Testing second-order perturbation theory for a hindered plane rotor

(a) A plane rotor has H = −d²/dθ² + V with V = −(1/2) cos θ − 3 cos 2θ, on 2π-periodic functions and in units of its rotational constant. E₀ is its lowest energy. Let C be the energy through second order in P = V. First order is too high and the second-order term is negative, which suggests E₀ ≥ C. Prove or refute this.
(b) As in (a), with V = −3 cos θ − 3 cos 2θ.

Bounds are rounded outwards (lower ones down, upper ones up). Gaps and percentages come from the rounded numbers as printed.

(a) The ground state has no node, so work among states even in θ. With c = cos θ ∈ [−1, 1], V = −6c² − c/2 + 3.

Without P = −6c² − c/2 + 3 the state is φ = 1, at energy 0. Averaging over the normalized measure, ⟨cⁿ⁺²⟩/⟨cⁿ⟩ = (n + 1)/(n + 2) and odd moments vanish, so ⟨c²⟩ = 1/2 and ⟨c⁴⟩ = 3/8. Then the first order is ⟨−6c² − c/2 + 3⟩ = −3 + 3 = 0. The correction gφ solves −g″ = 6c² + c/2 − 3, and matching powers gives g = 3c²/2 + c/2. The second order is
  ⟨gP⟩ = ⟨−9c⁴ − 15c³/4 + 17c²/4 + 3c/2⟩ = −27/8 + 17/8 = −5/4
so C = −5/4 = −1.25.

Take ψ = 1 + 2c + 4c² + 2c³, so that ψ′ = (−6c² − 8c − 2) sin θ. Averaging over the normalized measure, ⟨cⁿ⁺²⟩/⟨cⁿ⟩ = (n + 1)/(n + 2) and odd moments vanish, so ⟨c²⟩ = 1/2, ⟨c⁴⟩ = 3/8, ⟨c⁶⟩ = 5/16 and ⟨c⁸⟩ = 35/128. Then
  norm = ⟨4c⁶ + 16c⁵ + 24c⁴ + 20c³ + 12c² + 4c + 1⟩ = 5/4 + 9 + 6 + 1 = 69/4
  kinetic = ⟨−36c⁶ − 96c⁵ − 52c⁴ + 64c³ + 84c² + 32c + 4⟩ = −45/4 − 39/2 + 42 + 4 = 61/4
  potential = ⟨−24c⁸ − 98c⁷ − 140c⁶ − 84c⁵ − 10c⁴ + 30c³ + 28c² + 23c/2 + 3⟩ = −105/16 − 175/4 − 15/4 + 14 + 3 = −593/16
and E₀ ≤ (61/4 − 593/16)/(69/4) = −349/276 < −1.264. That is less than C, so the claim is false.

A valid lower bound. For real W(θ), integrating ‖ψ′ + Wψ‖² by parts gives H = A†A + U, with A = d/dθ + W and U = V + W′ − W². As A†A ≥ 0, E₀ ≥ inf U, and a number lies under U if the difference can be written with no negative term. With W = ac sin θ, U = a²c⁴ + (−a² + 2a − 6)c² − c/2 + 3 − a, and inf U is largest near a = 1.96. For W = 2c sin θ,
  W′ = 4c² − 2 and W² = 4c² − 4c⁴
  U = 4c⁴ − 6c² − c/2 + 1
  U + 7/4 = 4c⁴ − 6c² − c/2 + 11/4 = 4(c² − 3/4)² + (1/2)(1 − c) ≥ 0
so E₀ ≥ −7/4 = −1.75.

So −1.750 ≤ E₀ ≤ −1.264, a gap of 22% of the zero-point energy (2.22). Numerically (uncertified) E₀ ≈ −1.2839. On the same scale the lower bound misses it by 21%, and the upper by 0.90%. C = −1.25 lies above the numerical E₀ by 1.5% of that scale.

(b) With c = cos θ ∈ [−1, 1], V = −6c² − 3c + 3.

Without P = −6c² − 3c + 3 the state is φ = 1, at energy 0. Averaging over the normalized measure, ⟨cⁿ⁺²⟩/⟨cⁿ⟩ = (n + 1)/(n + 2) and odd moments vanish, so ⟨c²⟩ = 1/2 and ⟨c⁴⟩ = 3/8. Then the first order is ⟨−6c² − 3c + 3⟩ = −3 + 3 = 0. The correction gφ solves −g″ = 6c² + 3c − 3, and matching powers gives g = 3c²/2 + 3c. The second order is
  ⟨gP⟩ = ⟨−9c⁴ − 45c³/2 − 9c²/2 + 9c⟩ = −27/8 − 9/4 = −45/8
so C = −45/8 = −5.625.

With W = a sin θ, U = (a² − 6)c² + (a − 3)c + 3 − a², and inf U is largest near a = 2.50. For W = (5/2) sin θ,
  W′ = 5c/2 and W² = 25/4 − 25c²/4
  U = c²/4 − c/2 − 13/4
  U + 7/2 = c²/4 − c/2 + 1/4 = (1/4)(1 − c)² ≥ 0
so E₀ ≥ −7/2 = −3.5. That exceeds C, so the claim is true here.

Upper bound. The mean energy of any trial state is at least E₀. Take ψ = 1 + 2c, so that ψ′ = −2 sin θ. Averaging over the normalized measure, ⟨cⁿ⁺²⟩/⟨cⁿ⟩ = (n + 1)/(n + 2) and odd moments vanish, so ⟨c²⟩ = 1/2 and ⟨c⁴⟩ = 3/8. Then
  norm = ⟨4c² + 4c + 1⟩ = 2 + 1 = 3
  kinetic = ⟨−4c² + 4⟩ = −2 + 4 = 2
  potential = ⟨−24c⁴ − 36c³ − 6c² + 9c + 3⟩ = −9 − 3 + 3 = −9
and E₀ ≤ (2 − 9)/3 = −7/3 < −2.333.

A more flexible state does better. Take ψ = 1 + 5c + 5c², so that ψ′ = (−10c − 5) sin θ. With ⟨c⁶⟩ = 5/16 as well,
  norm = ⟨25c⁴ + 50c³ + 35c² + 10c + 1⟩ = 75/8 + 35/2 + 1 = 223/8
  kinetic = ⟨−100c⁴ − 100c³ + 75c² + 100c + 25⟩ = −75/2 + 75/2 + 25 = 25
  potential = ⟨−150c⁶ − 375c⁵ − 285c⁴ − 15c³ + 69c² + 27c + 3⟩ = −375/8 − 855/8 + 69/2 + 3 = −465/4
and E₀ ≤ (25 − 465/4)/(223/8) = −730/223 < −3.273.

So −3.500 ≤ E₀ ≤ −3.273, a gap of 9.0% of the zero-point energy (2.51). Numerically (uncertified) E₀ ≈ −3.4915. On the same scale the lower bound misses it by 0.34%, and the upper bounds −2.333 and −3.273 by 46% and 8.7%. C = −5.625 lies below the numerical E₀ by 85% of that scale.